Delsarte–Yudin and Cohn–Woo three-point bounds for 38 particles on the sphere S⁴ with the Yukawa repulsion exp(−4r)/r

N = 38 classical particles lie on the unit sphere in ℝ⁵, and r is the chord between two. The energy E sums exp(−4r)/r over all 703 pairs, and E₀ is its minimum.

Bounds are rounded outwards (lower ones down, upper ones up). The percentages that pairs and triples leave or close come from the printed bounds.

Write exp(−4r)/r as f(t), with t = x·y = 1 − r²/2. The zonal polynomials of S⁴ are P₁ = t, P₂ = (5t² − 1)/4, P₃ = (7t³ − 3t)/4, P₄ = (21t⁴ − 14t² + 1)/8, P₅ = (33t⁵ − 30t³ + 5t)/8, P₆ = (429t⁶ − 495t⁴ + 135t² − 5)/64, … By the addition theorem, each structure factor S_k = 1 + (1/19) Σ_pairs P_k(t) is a sum of squares. For h = Σ c_k P_k,
E = 722 c₀ − 19 h(1) + Σ_pairs (f − h) + 19 Σ_(k≥1) c_k S_k,
so E₀ ≥ 722 c₀ − 19 h(1) if h ≤ f and c₁, c₂, … ≥ 0.

Where should h touch f? The uniform moments are ⟨t^j⟩ = 0, 1/5, 0, 3/35, 0, 1/21, … If S₁ to S_m vanished, a particle's 37 partners would have Σ t^j = 38⟨t^j⟩ − 1 = −1, 33/5, −1, 79/35, −1, 17/21, … up to j = m. Rule m, the Gauss or Radau quadrature for these sums, puts w partners at each root t of a polynomial. As f's derivatives are nonnegative, its Hermite interpolant there is an h ≤ f. Each has c_k ≥ 0, and proves E₀ ≥ 19 Σ w f. The last column is the rule's own 1 + Σ w P_(m+1)(t), which no real configuration can make negative. All entries are calculated from the unrounded t and w.
m | polynomial | t (w) | f(t) | lower bound | S_(m+1)
1 | 37t + 1 | −1/37 (37) | 0.002259 | 1.58 | −8.2
2 | (t + 1)(45t − 7) | −1 (5.85), 0.156 (31.15) | 0.0001677, 0.004252 | 2.53 | −8.3
3 | 40t² + 5t − 7 | −0.485 (16.95), 0.360 (20.05) | 0.0005879, 0.009592 | 3.843 | −2.6
4 | (t + 1)(49t² − 4t − 7) | −1 (1.49), −0.339 (19.02), 0.421 (16.49) | 0.0001677, 0.0008767, 0.01255 | 4.254 | −1.5
5 | 63t³ + 35t² − 17t − 5 | −0.772 (4.56), −0.230 (17.68), 0.447 (14.76) | 0.0002851, 0.001201, 0.01414 | 4.392 | 1.8
At m = 6, the rule has a root outside (−1, 1). Rule 5 has S₇ = 3.4, S₈ = −0.13, S₉ = −0.47, S₁₀ = 1.6, S₁₁ = 1.1. Imposing S_k ≥ 0 up to k = 20 gives 4.402.

For an explicit h of degree 5, round the nodes to −0.75, −0.75, −0.25, −0.25, 0.45, 0.45 (doubled where h is tangent). Calculated unrounded and shown to 6 decimals, f's divided differences are
order 0: 0.000301, 0.000301, 0.001133, 0.001133, 0.014366, 0.014366
order 1: 0.000729, 0.001665, 0.00332, 0.018904, 0.06785
order 2: 0.001873, 0.00331, 0.022263, 0.069923
order 3: 0.002873, 0.015794, 0.068086
order 4: 0.010767, 0.043576
order 5: 0.027341
h = 0.000301 + 0.000729(t + 0.75) + 0.001873(t + 0.75)² + 0.002873(t + 0.75)²(t + 0.25) + 0.010767(t + 0.75)²(t + 0.25)² + 0.027341(t + 0.75)²(t + 0.25)²(t − 0.45)
= 0.002251 + 0.006617t + 0.015042t² + 0.037395t³ + 0.053145t⁴ + 0.027341t⁵
= 0.009815 + 0.029153 P₁ + 0.040378 P₂ + 0.035571 P₃ + 0.020246 P₄ + 0.006628 P₅.
Here f − h = (t + 0.75)²(t + 0.25)²(t − 0.45)² f⁽⁶⁾(ξ)/720 ≥ 0, h(1) = 0.141791 and E₀ ≥ 4.39.

Could real particles follow rule 5? Call its shells A, B, C. The polynomials ℓ_a = Σ ℓ_ak P_k that are 1 on shell a and 0 on the others are 0.1472 − 0.3278 P₁ + 1.212 P₂, 0.3948 − 0.8874 P₁ − 2.182 P₂, 0.458 + 1.2152 P₁ + 0.97 P₂. Sums of their products would be uniform averages, so a pair in shell c, at t, would carry 38 Σ ℓ_ak ℓ_bk P_k(t)/n_k − ℓ_a(1)δ_bc − ℓ_b(1)δ_ac triangles with the other sides a and b, where n_k = 1, 5, 14 counts harmonics. The table uses the unrounded t and ℓ, and takes each triangle on one of its sides.
ab on c | Gram determinant | count
AA on A | −1.708 | 0.103
AB on A | −0.519 | −0.375
AC on A | 0.141 | 3.835
BB on A | 0.216 | 7.698
BC on A | 0.31 | 10.353
CC on A | −0.303 | 0.572
BB on B | 0.817 | 7.519
BC on B | 0.742 | 7.17
CC on B | 0.456 | 4.918
CC on C | 0.58 | 7.694
The count is negative for AB on A. The count is positive, although a negative determinant forbids the triangle, for AA on A and CC on A.

For three distinct particles x, y, z let u = x·y, v = x·z, p = y·z − uv and q = (1 − u²)(1 − v²). The zonal polynomials of the azimuths about x become Q₀ = 1, Q₁ = p, Q₂ = (4p² − q)/3, Q₃ = 2p³ − pq, Q₄ = (16p⁴ − 12p²q + q²)/5, Q₅ = (16p⁵ − 16p³q + 3pq²)/3, … Averaged over triples, M_k[i, j] = 36⟨u^i v^j Q_k⟩ + ⟨u^(i+j) (1 − u²)^k⟩ is positive semidefinite, by the same addition theorem, and the Gram determinant requires q ≥ p². A semidefinite program adds this up to total degree D, and interval arithmetic verifies its bound.
D | moments | nearest shells t (w) with w > 0.06, uncertified | lower bound | seconds
10 | 66 | −0.84 (2.6), −0.5 (5.7), −0.17 (14.3), 0.45 (14.2), 0.54 (0.2) | 4.4123 | 1.1
12 | 101 | …, −0.53 (4.6), −0.2 (14.8), 0.12 (0.9), 0.45 (13.7), 0.56 (0.5) | 4.4260 | 1.2
14 | 146 | …, −0.6 (3.6), −0.33 (6.9), −0.14 (10), 0.31 (1.7), 0.46 (12.9) | 4.4347 | 9.1
16 | 203 | …, −0.45 (6), −0.2 (9.2), −0.05 (4.4), 0.4 (5.1), 0.48 (9.1) | 4.4445 | 56

The best of 1000 numerical descents has, numerically, 10 kinds of site, with t from −0.997 to 0.564. Its verified energy gives 4.4445 ≤ E₀ ≤ 4.5045. Pairs alone leave 2.3% of the upper bound. Triples close 10.0% of that at D = 10, 23.4% at D = 12, 31.9% at D = 14 and 41.5% at D = 16, leaving 1.3%.

At D = 14 the gain over pairs (uncertified) falls to 83% without M₀, 26% without M₁, 50% without M₂, 68% without M₃, 92% without M₄ and 94% without M₅. It stays above 95% without q ≥ p². These tests don't cover the other constraints. At D = 16, S₁ to S₉ are 0, 0.0020, 0, 0.0049, 0.066, 2.2, 2.3, 0.64, 0.14 in the relaxed optimum (where 0 means under 10⁻⁴) and 8.2×10⁻⁶, 0.0037, 0.0071, 0.014, 0.13, 2.4, 1.7, 0.87, 0.35 in the trial. On the trial, the certificate's slack comes from penalized triangles (27%), M₄ (19%), M₂ (15%), M₃ (13%), M₅ (12%), M₁ (8%) and smaller terms (6%). No pair's slack can exceed the gap, so interval bounds on it show that a ground state has every r ≥ 0.37.